The vertical singlet–triplet gap of GeS, by partitioning

GeS has a bond of 2.03 Å, with z pointing from Ge to S. Ĥ is the Coulomb Hamiltonian of 10 electrons (38 more are frozen) in 8 orbitals: 10σ² 11σ² 12σ² 5π⁴ of Hartree–Fock (RHF) in cc-pVTZ, and the 3 virtual combinations closest to the STO-3G space. Its rounded integrals define a finite-basis problem, not the continuum one. Energies are in mEh, with totals counted from E(RHF) = −2472.988 Eh. The Fock levels are 10σ −923 (76% on S), 11σ −584 (60% on Ge), 12σ −381 (58% on Ge), 5π −374 (79% on S), 6π 94 (79% on Ge) and 13σ 378 (58% on Ge). Percentages are uncertified weights of orbitals on atoms and, below, of vectors in excitations i → a of the RHF determinant (only the largest are listed). The active orbitals are then relaxed to minimize the mean energy of the two states below (CASSCF), and keep their names.

Bound G = E(triplet) − E(singlet) between the lowest states of each spin in these orbitals (labels in C₂v), from growing sets of perturbatively selected configurations. Bounds are rounded outwards. Widths are taken from the printed bounds; other table entries, intermediate steps and diagnostics use unrounded values.

As an exception, the bounds on G come from the printed bounds on the two energies. The Ritz bound U is rounded up.

Each set starts from the heaviest configuration in its spin's lowest state, as found by an untimed diagonalization. The kept configurations give a Ritz bound U, with residual r. Replacing Ĥ's block among the others by anything smaller gives a lower bound, as a small Schur complement. Two choices are a flat floor q, and a scaled diagonal U + κ(D − U), with D each configuration's mean energy. The best q and κ are found from that whole block, and proved by Cholesky factorizations. For small r, the scaled bound is usually about U − e₂/κ, where e₂ = Σr²/(D − U) is the second-order correction.

The singlet (328 ¹A₁ states) starts from RHF's occupations. Its largest second-order terms are 39.0 (5π² → 6π²), 26.7 (12σ 5π → 6π 13σ) and 6.79 (11σ² → 6π²). With a residual norm of 254.36 and q = 92, the flat bound is 48.06 − √(43.94² + 254.36²) ≈ −210.1.
kept | ms | U | ‖r‖ | q | flat bound | e₂ | κ | scaled bound | state that limits κ
1 | 56 | 4.2 | 254 | 92 | −210.1 | 96.8 | 0.29 | −167.3 | 85% 5π → 6π
5 | 42 | −20.1 | 201 | 95 | −181.5 | 51.5 | 0.35 | −123.7 | 83% 5π → 6π
12 | 57 | −44.5 | 164 | 293 | −123.1 | 24.7 | 0.55 | −88.7 | 29% 5π³ → 6π³
33 | 53 | −60.6 | 95.9 | 366 | −108.3 | 7.09 | 0.58 | −77.2 | 34% 5π⁴ → 6π⁴
74 | 60 | −65.2 | 60.5 | 527 | −72.7 | 2.21 | 0.66 | −69.0 | 19% 12σ² 5π² → 6π⁴
149 | 98 | −67.16 | 25.5 | 804 | −67.98 | 0.330 | 0.69 | −67.67 | 22% 10σ 12σ 5π² → 6π⁴
With 74 kept, the scaled bound is 1.5 under the uncertified −67.496, and the flat one 5.2.

The triplet (360 ³A₁ states) starts from 5π → 6π. Left outside is a state that is 94% 5π → 6π, too low for a useful κ. With a residual norm of 220.09 and q = 65, the flat bound is 90.55 − √(25.55² + 220.09²) ≈ −131.1.
kept | ms | U | ‖r‖ | q | flat bound | e₂ | κ | scaled bound | state that limits κ
1 | 39 | 116.1 | 220 | 65 | −131.1 | – | – | – | 94% 5π → 6π
5 | 72 | 92.9 | 178 | 322 | −34.4 | 37.6 | 0.52 | 13.1 | 23% 12σ → 13σ
20 | 56 | 80.5 | 155 | 338 | 6.1 | 24.5 | 0.58 | 40.3 | 34% 12σ → 13σ
35 | 65 | 68.2 | 125 | 349 | 12.9 | 13.5 | 0.62 | 45.7 | 15% 11σ 5π² → 6π² 13σ
79 | 65 | 57.9 | 62.4 | 408 | 45.6 | 3.01 | 0.66 | 53.0 | 21% 11σ 5π⁴ → 6π⁴ 13σ
164 | 130 | 55.16 | 26.8 | 717 | 53.98 | 0.441 | 0.70 | 54.49 | 37% 11σ 5π⁴ → 6π⁴ 13σ
With 79 kept, the scaled bound is 1.7 under the uncertified 54.695, and the flat one 9.1. Plain U − e₂ is no bound: with 5 kept it gives 55.3, above that 54.695. Ignoring the signs outside the kept 79, as Gershgorin's discs do, would cut κ from 0.66 to −0.01.

Factorizations show that no other symmetry of either spin in this space falls below its bound. Row by row, with the better lower bound, G lies in [−135.3, 283.4], [33.2, 216.6], [84.8, 169.2], [106.3, 145.4], [118.2, 126.9] and [121.65, 122.83]. The last is [3.310, 3.343] eV, with a width of 0.97% of the uncertified |G| = 122.2 mEh. In this space the singlet is lower, as row 2 is the first to show.

Varying Ge–S, with new orbitals and about 45% kept:
Ge–S | singlet | energy | triplet | energy | G
1.80 Å | ¹A₁, 94% RHF's occupations | [−24.58, −24.25] | ³B₁, 94% 12σ → 6π | [106.76, 107.09] | [131.01, 131.67]
2.03 Å | ¹A₁, 90% RHF's occupations | [−67.67, −67.16] | ³A₁, 94% 5π → 6π | [54.49, 55.16] | [121.65, 122.83]
2.40 Å | ¹A₁, 81% RHF's occupations | [−34.4, −33.3] | ³A₁, 89% 5π → 6π | [34.07, 34.95] | [67.37, 69.35]
2.70 Å | ¹A₁, 64% RHF's occupations | [11.5, 13.1] | ³A₁, 81% 5π → 6π | [51.6, 53.0] | [38.5, 41.5]
3.20 Å | ¹A₁, 35% 5π 12σ → 6π 13σ | [62.0, 73.5] | ³A₁, 42% 5π → 6π | [87.92, 88.52] | [14.42, 26.52]

So G falls at each step from 1.80 Å to 3.20 Å.